Lowest level of a quantum-well structure with 500 meV barriers

In this cross-section the outer rectangles reach to infinity. The inner columns are 3, 4 and 3 nm wide, and the inner rows, from the top, 4 and 4 nm high.

  1    2    3   [4]   5
  6    7   [8]  [9]  10
 11  [12] [13] [14]  15
 16   17   18   19   20

Brackets mark the well material, with V = 0 and effective mass m = 0.04. Elsewhere V = 500 meV and m = 0.08. Bound the lowest level E of −∇·c∇ + V in the plane, where c = (38.1/m) meV·nm², and its binding energy below the continuum of the quantum wells. Then bound the probabilities of some well-occupied rectangles.

Bounds, including those on the binding energy and probabilities, are rounded outwards (lower ones down, upper ones up). Gaps, binding energies and the probabilities' ranges come from the printed bounds.

In meV and nm, c = 952.5 in the well and 476.3 outside. Motion along any one column or row costs at least that line's one-dimensional lowest level ε.

line | well widths | ε ≥
column 1, 6, 11, 16 | no well | 500
column 2, 7, 12, 17 | 4 nm | 156
column 3, 8, 13, 18 | 8 nm | 67.1
column 4, 9, 14, 19 | unbounded | 0
column 5, 10, 15, 20 | no well | 500
row 1, 2, 3, 4, 5 | 3 nm | 207
row 6, 7, 8, 9, 10 | 7 nm | 80.3
row 11, 12, 13, 14, 15 | 10 nm | 49
row 16, 17, 18, 19, 20 | no well | 500

The outermost lines put the continuum's edge between 207.035 and 207.036. With ε as the potential along the other axis, and the smaller c throughout, the adiabatic bound is E ≥ 87.1 by columns and 104.2 by rows. Hard walls around a 7×8 nm rectangle give E ≤ 952.5×113π²/3136 ≤ 338.8, too high to show binding.

Hersch's method gives each shared border its own number p, and adds p∫ψ² over that border to the energy on one side and −p∫ψ² on the other, which changes nothing in total. Each rectangle then separates into intervals with these Robin coefficients at their ends (c∂ψ/∂n + pψ = 0), and E is at least the lowest rectangle's level. The table gives each interval's two coefficients and its ground state, with rounded constants and coordinates measured within the rectangle, and adds up the exact levels, each rounded down.

rectangle | x ends: ground state | y ends: ground state | level ≥
1 | (open, −385): exp(0.808x) | (−170, open): exp(−0.357y) | 500 − 311.3 − 60.7 = 128.0
2 | (385, −280): sinh(0.582x + 0.91) | (−315, open): exp(−0.661y) | 500 − 161.4 − 208.4 = 130.2
3 | (280, −220): sinh(0.459x + 1.0) | (−360, open): exp(−0.756y) | 500 − 100.4 − 272.2 = 127.4
4 | (220, 410): cos(0.428x − 0.50) | (−215, open): exp(−0.226y) | 174.3 − 48.6 = 125.7
5 | (−410, open): exp(−0.861x) | (−85, open): exp(−0.178y) | 500 − 353.0 − 15.2 = 131.8
6 | (open, −270): exp(0.567x) | (−320, 170): cosh(0.674(4−y) + 0.59) | 500 − 153.1 − 216.3 = 130.6
7 | (270, −370): cosh(0.779x + 0.92) | (−200, 315): sinh(0.413(4−y) + 0.73) | 500 − 289.2 − 81.2 = 129.6
8 | (370, 40): cos(0.276x − 0.95) | (−15, 360): sin(0.236(4−y) + 0.56) | 72.5 + 53.2 = 125.7
9 | (−40, 430): sin(0.287(3−x) + 0.57) | (20, 215): cos(0.222y − 0.094) | 78.2 + 46.9 = 125.1
10 | (−430, open): exp(−0.903x) | (10, 85): cos(0.205y − 0.10) | 500 − 388.3 + 19.9 = 131.6
11 | (open, −475): exp(0.997x) | (300, 320): cos(0.472y − 0.93) | 500 − 473.8 + 105.9 = 132.1
12 | (475, −185): sin(0.0596x + 0.12) | (435, 200): cos(0.359y − 0.91) | 3.3 + 122.5 = 125.8
13 | (185, 65): cos(0.240x − 0.68) | (435, 15): sin(0.273y + 0.54) | 54.6 + 70.7 = 125.3
14 | (−65, 440): sin(0.266(3−x) + 0.52) | (445, −20): sin(0.249y + 0.49) | 67.2 + 59.1 = 126.3
15 | (−440, open): exp(−0.924x) | (295, −10): sin(0.270y + 0.41) | 500 − 406.6 + 34.8 = 128.2
16 | (open, −295): exp(0.619x) | (open, −300): exp(0.630y) | 500 − 182.8 − 189.0 = 128.2
17 | (295, −65): sin(0.226x + 0.35) | (open, −435): exp(0.913y) | 500 + 24.2 − 397.4 = 126.8
18 | (65, 35): cos(0.220x − 0.56) | (open, −435): exp(0.913y) | 500 + 22.9 − 397.4 = 125.5
19 | (−35, 300): sin(0.296(3−x) + 0.44) | (open, −445): exp(0.934y) | 500 + 41.7 − 415.9 = 125.8
20 | (−300, open): exp(−0.630x) | (open, −295): exp(0.619y) | 500 − 189.0 − 182.8 = 128.2

Hence E ≥ 125.1, set by rectangle 9. Subdividing tightens this. Each row below uses the optimal p on its grid for the lower bound, and Rayleigh–Ritz with piecewise biquadratic functions for the upper one. Those end in exponential tails.

parts per inner side | per open side | numbers p | lower | upper | gap/binding | time
1 | 1 | 31 | 125.9 | 132.9 | 8.9% | 10 ms
2 | 2 | 142 | 127.8 | 129.2 | 1.8% | 40 ms
4 | 4 | 604 | 128.40 | 128.75 | 0.45% | 80 ms
8 | 8 | 2488 | 128.584 | 128.665 | 0.10% | 0.4 s
16 | 17 | 10676 | 128.636 | 128.657 | 0.027% | 2.0 s

It binds by 78.378 to 78.400 meV (the table divides by the first), where the adiabatic bound allows 102.9 and the certificate 82.0.

Add a potential ±v where the ground state has probability P. As a trial state it gives E(±v) ≤ E ± vP, so with E ≤ 128.657, Hersch's lower bounds on E(+v) and E(−v) confine P.

place | v | E(+v) ≥ | E(−v) ≥ | proved range of P | best trial state
13 | 5 | 129.881 | 127.262 | 24.4% to 27.9% | 26.2%
8 | 5 | 129.793 | 127.354 | 22.7% to 26.1% | 24.4%
9 | 5 | 129.389 | 127.763 | 14.6% to 17.9% | 16.3%
14 | 5 | 129.277 | 127.878 | 12.4% to 15.6% | 14.0%
the barrier | 5 | 129.040 | 128.124 | 7.6% to 10.7% | 9.2%